Two protons and three neutrons in the 0h11/2 shell with a Gaussian force: bounds on the lowest T = 1/2 level

Two protons and three neutrons occupy one j = 11/2 orbit, a finite basis of 24 states. In MeV,
H = −2 n₀ − 1.07 n₁ − 0.58 n₂ − 0.5 n₃ − 0.31 n₄ − 0.38 n₅ − 0.21 n₆ − 0.38 n₇ − 0.15 n₈ − 0.5 n₉ − 0.1 n₁₀ − 1.11 n₁₁,
where n_J counts the pairs of angular momentum J = 0, …, 11 (isospin 1 for even J, 0 for odd). The pair energies come, scaled and rounded, from an attraction ∝ exp(−r²/μ²) that acts only in even partial waves, with μ = 0.5 in units of the oscillator length. Bound E, the lowest of the 449 levels with isospin T = 1/2 and any total spin I.

Bounds are rounded outwards (lower ones down, upper ones up), and the certificate's collected terms down. Gaps and percentages come from the printed numbers.

⟨H⟩ depends only on the mean n_J ≥ 0, so minimizing it under any conditions that every state obeys bounds E from below. There are 5·4/2 = 10 pairs, so E ≥ 10·(−2) = −20. Written as a sum over pairs, T² fixes Y = n₀ + n₂ + n₄ + n₆ + n₈ + n₁₀ at T(T + 1)/2 + 3·5·3/8 = 6. These sum rules give −16.44, at n₀ = 6 and n₁₁ = 4.

The square of the rank-k multipole operator (k = 1, …, 11) can't be negative. Recoupled into pairs, it is G_k = 5 + 2 Σ R_k(J) n_J ≥ 0, with R_k(J) = −12(−1)^J{11/2 11/2 J; 11/2 11/2 k} (a 6j symbol). The isovector one (k ≥ 1) is G′_k = 15 + 2 (Σ_(J even) − 3 Σ_(J odd)) R_k(J) n_J ≥ 0. The SO(5) quasi-spin Casimir gives n₀ = [(5 − v)(25 − v)/4 + t(t + 1) − 3/4]/12 at seniority v and reduced isospin t. State counting allows (v, t) = (1, 1/2), (3, 3/2), (3, 1/2) and (5, 1/2), with n₀ = 2, 7/6, 11/12 and 0, so n₀ ≤ 2.

Of these 23 inequalities the minimum violates nine. Each step imposes the violated one that raises the bound most. Only the closest runners-up are named, and bounds come from the unrounded minima.
1. Imposing n₀ ≤ 2 gives E ≥ −10.76, at n₀ = 2, n₂ = 4 and n₁₁ = 4. In its place, G₅ (which was −6.4) would give −12.55, G₇ (which was −6.9) would give −13.03 and G₉ (which was −7.0) would give −13.79.
2. G₁₁ = 5 − (1352078 n₀ − 1144066 n₁ + 817190 n₂ − 490314 n₃ + 245157 n₄ − 100947 n₅ + 33649 n₆ − 8855 n₇ + 1771 n₈ − 253 n₉ + 23 n₁₀ − n₁₁)/676039 is −3.84 there. Imposing G₁₁ ≥ 0 gives E ≥ −10.67, at n₀ = 2, n₁ ≈ 2.27, n₂ = 4 and n₁₁ ≈ 1.73. In its place, G₃ (which was −0.36) would give −10.70, G′₁ (which was −17) would give −10.70 and G′₃ (which was −2.0) would give −10.75.
3. G₁ = 5 − (286 n₀ + 278 n₁ + 262 n₂ + 238 n₃ + 206 n₄ + 166 n₅ + 118 n₆ + 62 n₇ − 2 n₈ − 74 n₉ − 154 n₁₀ − 242 n₁₁)/143 is −7.8 there. Imposing G₁ ≥ 0 gives E ≥ −10.03, at n₀ = 2, n₁ ≈ 1.25, n₂ ≈ 2.58, n₁₀ ≈ 1.42 and n₁₁ ≈ 2.75. In its place, G₃ (which was −5.8) would give −10.13.
4. G₃ = 5 − (6006 n₀ + 4998 n₁ + 3198 n₂ + 1006 n₃ − 1058 n₄ − 2450 n₅ − 2730 n₆ − 1722 n₇ + 294 n₈ + 2358 n₉ + 2574 n₁₀ − 2178 n₁₁)/3003 is −3.1 there. Imposing G₃ ≥ 0 gives E ≥ −9.96, at n₀ = 2, n₁ ≈ 0.959, n₂ ≈ 2.12, n₆ ≈ 1.28, n₁₀ ≈ 0.604 and n₁₁ ≈ 3.04. In its place, G₅ (which was −0.95) would give −10.00.
5. G′₁ = 15 − (286 n₀ − 834 n₁ + 262 n₂ − 714 n₃ + 206 n₄ − 498 n₅ + 118 n₆ − 186 n₇ − 2 n₈ + 222 n₉ − 154 n₁₀ + 726 n₁₁)/143 is −3.13 there. Imposing G′₁ ≥ 0 gives E ≥ −9.78, at n₀ = 2, n₁ ≈ 1.17, n₂ ≈ 1.69, n₆ ≈ 1.52, n₁₀ ≈ 0.790 and n₁₁ ≈ 2.83. In its place, G₅ (which was −0.90) would give −9.95.
6. G₅ = 5 − (14586 n₀ + 8466 n₁ − 102 n₂ − 5950 n₃ − 5695 n₄ − 307 n₅ + 4953 n₆ + 4269 n₇ − 2445 n₈ − 5625 n₉ + 4851 n₁₀ − 1089 n₁₁)/7293 is −1.47 there. Imposing G₅ ≥ 0 gives E ≥ −9.72, at n₀ = 2, n₁ ≈ 1.17, n₂ ≈ 1.57, n₆ ≈ 0.840, n₈ ≈ 1.55, n₁₀ ≈ 0.0434 and n₁₁ ≈ 2.83.
Now all 23 hold, and G₁₁ is no longer tight. For a certificate, subtract the conditions with rounded multipliers, collect terms, and give all 10 pairs the lowest coefficient:
H ≥ H − 1.21 (2 − n₀) − 0.0989 G₁ − 0.116 G₃ − 0.0666 G′₁ − 0.0376 G₅ − 0.876 (Y − 6)
≥ 0.5745 − 1.0278 n₀ − 1.0295 n₁ − 1.0298 n₂ − 0.6598 n₃ − 1.0179 n₄ − 0.5934 n₅ − 1.0294 n₆ − 0.4683 n₇ − 1.0296 n₈ − 0.3858 n₉ − 1.0298 n₁₀ − 1.0290 n₁₁
≥ 0.5745 − 10·1.0298 ≥ −9.73. The unrounded certificate, which isn't printed, proves the stronger −9.72.
Leaving out one group at a time, the linear program falls to −10.42 without the odd-rank G_k, to −10.15 without seniority and to −9.95 without the G′_k, and can spare the even-rank G_k.

Trial states in this sector bound E from above. The one of seniority 1, with n_J ≈ 2.00, 0.15, 0.31, 0.36, 0.55, 0.56, 0.80, 0.77, 1.05, 0.97, 1.29, 1.18, gives E ≤ −7.45. The best T = 1/2 vector in 783 determinants (40 ms), with n_J ≈ 1.74, 0.44, 0.78, 0.36, 0.76, 0.37, 0.74, 0.41, 0.81, 0.58, 1.16, 1.85, gives E ≤ −7.85. The best vector's excess of 1.88 MeV over −9.73 comes from the certificate's terms (multiplier times value in the unrounded state), led by 0.644·0.578 for n₉ (20%), 0.0666·5.55 for G′₁ (20%), 1.21·0.255 for (2 − n₀) (16%), 0.5615·0.410 for n₇ (12%) and 0.4364·0.365 for n₅ (8%).

For O of the form a†a†a† (T1) or a†a†a (T2), the three-body terms of O†O + OO† ≥ 0 cancel, which leaves 61 matrix conditions on the n_J, of size ≤ 12. Step 6 violates 19, above all T2 at rank 7/2 and isospin 1/2. That one implies −25 n₀ − 57 n₁ + 58 n₂ + n₃ + 39 n₄ + 35 n₅ + 4 n₆ + 51 n₇ + 10 n₈ + 79 n₉ + 4 n₁₀ − 14 n₁₁ ≥ 0, where step 6 has −46, and this cut alone gives −9.58. With all 61, a minimum (uncertified) has n_J ≈ 2.00, 0.69, 1.12, 0.39, 1.10, 0.31, 0.55, 0.00, 0.00, 0.18, 1.23, 2.42.
conditions | E ≥ | gap | time
sum rules | −16.44 | 224% | <1 ms
linear program | −9.72 | 49% | 3 ms
+ T1 | −9.72 | 49% | 40 ms
+ T2 | −9.07 | 32% | 0.1 s
Gaps to the upper bound are shares of the 3.83 MeV of binding below −4.02, the mean energy of all T = 1/2 states. So −9.07 ≤ E ≤ −7.85 MeV, with the lower bound from the T2 row, whose own certificate isn't printed.

With two protons, other numbers of neutrons and the least isospin that each allows, the two lower bounds and the upper one are:
neutrons | levels | linear program | + T1, T2 | E ≤
1 | 36 | −4.07 | −4.07 | −3.44
2 | 98 | −7.78 | −7.00 | −6.88
3 | 449 | −9.72 | −9.07 | −7.85
4 | 1,170 | −12.51 | −11.16 | −10.87
5 | 2,025 | −14.63 | −13.23 | −11.89
The second difference E(2) + E(4) − 2E(3) is therefore between −2.46 and 0.39 MeV. Its sign is left open.